Beyond T2 with three-electron density matrices: the nitronium ion (NO₂⁺) with N–O1 at 1.6 Å, (10e, 8o)

The model geometry is linear, with these bond lengths in Å: each N–O 1.11. From there N–O1 is set to 1.6 Å, the pieces moving rigidly. H is the Coulomb Hamiltonian of 10 electrons in the 8 natural orbitals of a ¹A₁ CASSCF/cc-pVDZ solution, with 6 inner orbitals (6 a₁) kept full. This finite model is defined by its integrals in double precision, and its lower bounds say nothing about the continuum.

Orbitals (C2v labels; main atomic weights):
1 (b₁), 2 (b₂): π(N–O2); N 2p 45%, O2 2p 45%
3 (a₁): σ(N–O1); N 2s 36%, N 2p 29%, O1 2p 27%
4 (b₁), 5 (b₂): nonbonding π; O1 2p 78%, O2 2p 21%
6 (b₁), 7 (b₂): π*(N–O); N 2p 54%, O2 2p 32%
8 (a₁): σ*(N–O1); O1 2p 71%, N 2s 17%

The determinant Φ with occupations |22222000⟩ lies at −203.5173 hartree. E is H's lowest singlet eigenvalue, in millihartree (mEh) from there, and −E will be called the correlation energy. How much of the gap that the two-electron conditions leave do the four three-electron conditions close, and which of them matter?

Energy bounds are rounded outwards (lower ones down, upper ones up). The gaps and percentages that follow come from the printed numbers, except the last sentence's shares, which are rounded to add up to 100%.

⟨H⟩ is linear in the one- and two-electron density matrices (the moments), so its minimum under conditions that every state obeys is a lower bound, here certified in interval arithmetic. The minimizing moments are called the optimum. With annihilators a, occupations n = a†a and their total N, ⟨B†B⟩ ≥ 0 for any linear combination B of monomials aa (D), a†a† (Q) or a†a (G). For aaa (T1) or a†aa (T2), the three-electron terms cancel in ⟨B†B + BB†⟩ ≥ 0. The moments are spin-invariant, and obey the sum rules ⟨X(N − 10)⟩ = ⟨XS_z⟩ = 0 for X = 1 or a†a.

Full CI (326 ¹A₁ functions) gives a state Ψ with the leading weights |22222000⟩ 0.820, |22211110⟩ 0.030, |11222110⟩ 0.015, |22112101⟩ 0.014, |22121011⟩ 0.014, |22202200⟩ 0.011. Ψ proves E ≤ −235.724 and is numerically exact, so a lower bound's gap to that is its own slack. With two-electron moments alone:
conditions | E ≥ | gap | gap over −E | seconds
DQG | −272.8 | 37.076 | 16% | 0.1
DQG+T1 | −264.7 | 28.976 | 12% | 0.3
DQG+T1+T2 | −242.99 | 7.266 | 3.1% | 2.0

T1 and T2 each ask only that a sum of two squares be positive. With three-electron moments as further unknowns, each square can be held positive alone: ⟨B†B⟩ ≥ 0 for B of type aaa (D3) and a†a†a† (Q3), which add up to T1, and a†aa (E3) and a†a†a (F3), which add up to T2. The sum rules, now also with X = a†a†aa, tie the 120 electron triples to the 45 pairs. The unknowns grow from 337 to 4,431, and the new conditions are matrices of these sizes, by spatial symmetry.
operators | a₁ | a₂ | b₁ | b₂
D3, Q3, spin 1/2 | 38 | 36 | 47 | 47
D3, Q3, spin 3/2 | 12 | 18 | 13 | 13
E3, F3, spin 1/2 | 116 | 108 | 144 | 144
E3, F3, spin 3/2 | 50 | 54 | 60 | 60

Each line below adds some of them to DQG+T1+T2. An eigenvalue is the least value of a condition's mean square over B with coefficients of norm 1, and the last column has those below −10⁻⁵ of the conditions left out, at the optimum found. That optimum is uncertified. Its three-electron moments do not enter ⟨H⟩ and need not be unique, so one violated inequality can sometimes be mended at no cost, even where the whole condition cannot.
added | E ≥ | gap over −E | share of the DQG+T1+T2 gap closed | seconds | eigenvalues
D3 and Q3 | −242.93 | 3.1% | 0.8% | 63 | E3 −0.021, F3 −0.022
E3 | −241.51 | 2.5% | 20% | 65 | Q3 −0.0069, F3 −0.011
F3 | −237.347 | 0.69% | 78% | 66 | D3 −0.00098, Q3 −0.00041, E3 −0.0051
E3 and F3 | −236.954 | 0.52% | 83% | 87 | Q3 −0.00041
all four | −236.654 | 0.39% | 87% | 99 | –

With D3 and Q3, the optimum violates F3, for example on orbitals 1 [π(N–O2)], 4 [nonbonding π] and 8 [σ*(N–O1)]. Take B₁ = a†₄↑a†₈↑a₈↓ and B₂ = a†₁↑a†₈↑a₈↓.
rounded mean of | Ψ | optimum
B₁†B₁ = (1−n₄↑)(1−n₈↑)n₈↓ = n₈↓ − n₄↑n₈↓ − n₈↑n₈↓ + n₄↑n₈↑n₈↓ | 0.0063 | 0.0102
B₂†B₂ = (1−n₁↑)(1−n₈↑)n₈↓ | 0.0031 | 0.0021
B₁†B₂ = −(1−n₈↑)n₈↓a†₁↑a₄↑ | −0.0034 | −0.0059
In the last column the cross term's size exceeds the Cauchy–Schwarz limit √(0.0102×0.0021) = 0.0046. For B = B₁ + 2B₂, ⟨B†B⟩ = 0.0102 + 4×0.0021 − 4×0.0059 = −0.0050, against 0.0051 in Ψ. T2 lets this pass, because the optimum's ⟨BB†⟩ is about 0.15, which makes up for it. Imposing this 2×2 block alone gains next to nothing.

With E3, the optimum violates F3, for example on orbitals 1, 2 [π(N–O2)] and 3 [σ(N–O1)]. Take B₁ = a†₂↑a†₃↑a₁↓ and B₂ = a†₁↑a†₃↑a₂↓.
rounded mean of | Ψ | optimum
B₁†B₁ = n₁↓(1−n₂↑)(1−n₃↑) = n₁↓ − n₁↓n₂↑ − n₁↓n₃↑ + n₁↓n₂↑n₃↑ | 0.0014 | 0.0011
B₂†B₂ = (1−n₁↑)n₂↓(1−n₃↑) | 0.0014 | 0.0011
B₁†B₂ = −(1−n₃↑)a†₁↑a†₁↓a₂↓a₂↑ | −0.0001 | 0.0024
In the last column the cross term's size exceeds the Cauchy–Schwarz limit √(0.0011×0.0011) = 0.0011. For B = B₁ − B₂, ⟨B†B⟩ = 0.0011 + 0.0011 − 2×0.0024 = −0.0026, against 0.0030 in Ψ. T2 lets this pass, because the optimum's ⟨BB†⟩ is about 0.051, which makes up for it. Imposing this 2×2 block alone gains next to nothing.

The optima can be compared with Ψ. In this selection, n with no arrow counts both spins, and S is an orbital's spin.
rounded mean of | Ψ | all four | DQG+T1+T2 | DQG
n₁, n₂ | 1.942 | 1.941 | 1.936 | 1.920
n₃ | 1.917 | 1.915 | 1.912 | 1.904
n₄, n₅ | 1.901 | 1.899 | 1.885 | 1.861
n₆, n₇ | 0.151 | 0.153 | 0.168 | 0.190
n₈ | 0.096 | 0.099 | 0.111 | 0.155
a†₆↑a†₆↓a₁↓a₁↑ | −0.103 | −0.103 | −0.105 | −0.136
a†₆↑a†₆↓a₄↓a₄↑ | −0.098 | −0.099 | −0.100 | −0.115
a†₈↑a†₈↓a₃↓a₃↑ | −0.097 | −0.097 | −0.097 | −0.130
S₄·S₆ | −0.040 | −0.040 | −0.045 | −0.053
S₃·S₈ | −0.029 | −0.030 | −0.030 | −0.021

So −236.654 ≤ E ≤ −235.724. The three-electron conditions divide the gap by about 7.266/0.930 = 7.8, for 50 times the run time. What is left is the sum of the certificate's squares in Ψ. In the one found, before rounding, F3 holds 65%, E3 holds 28% and Q3 holds 7%.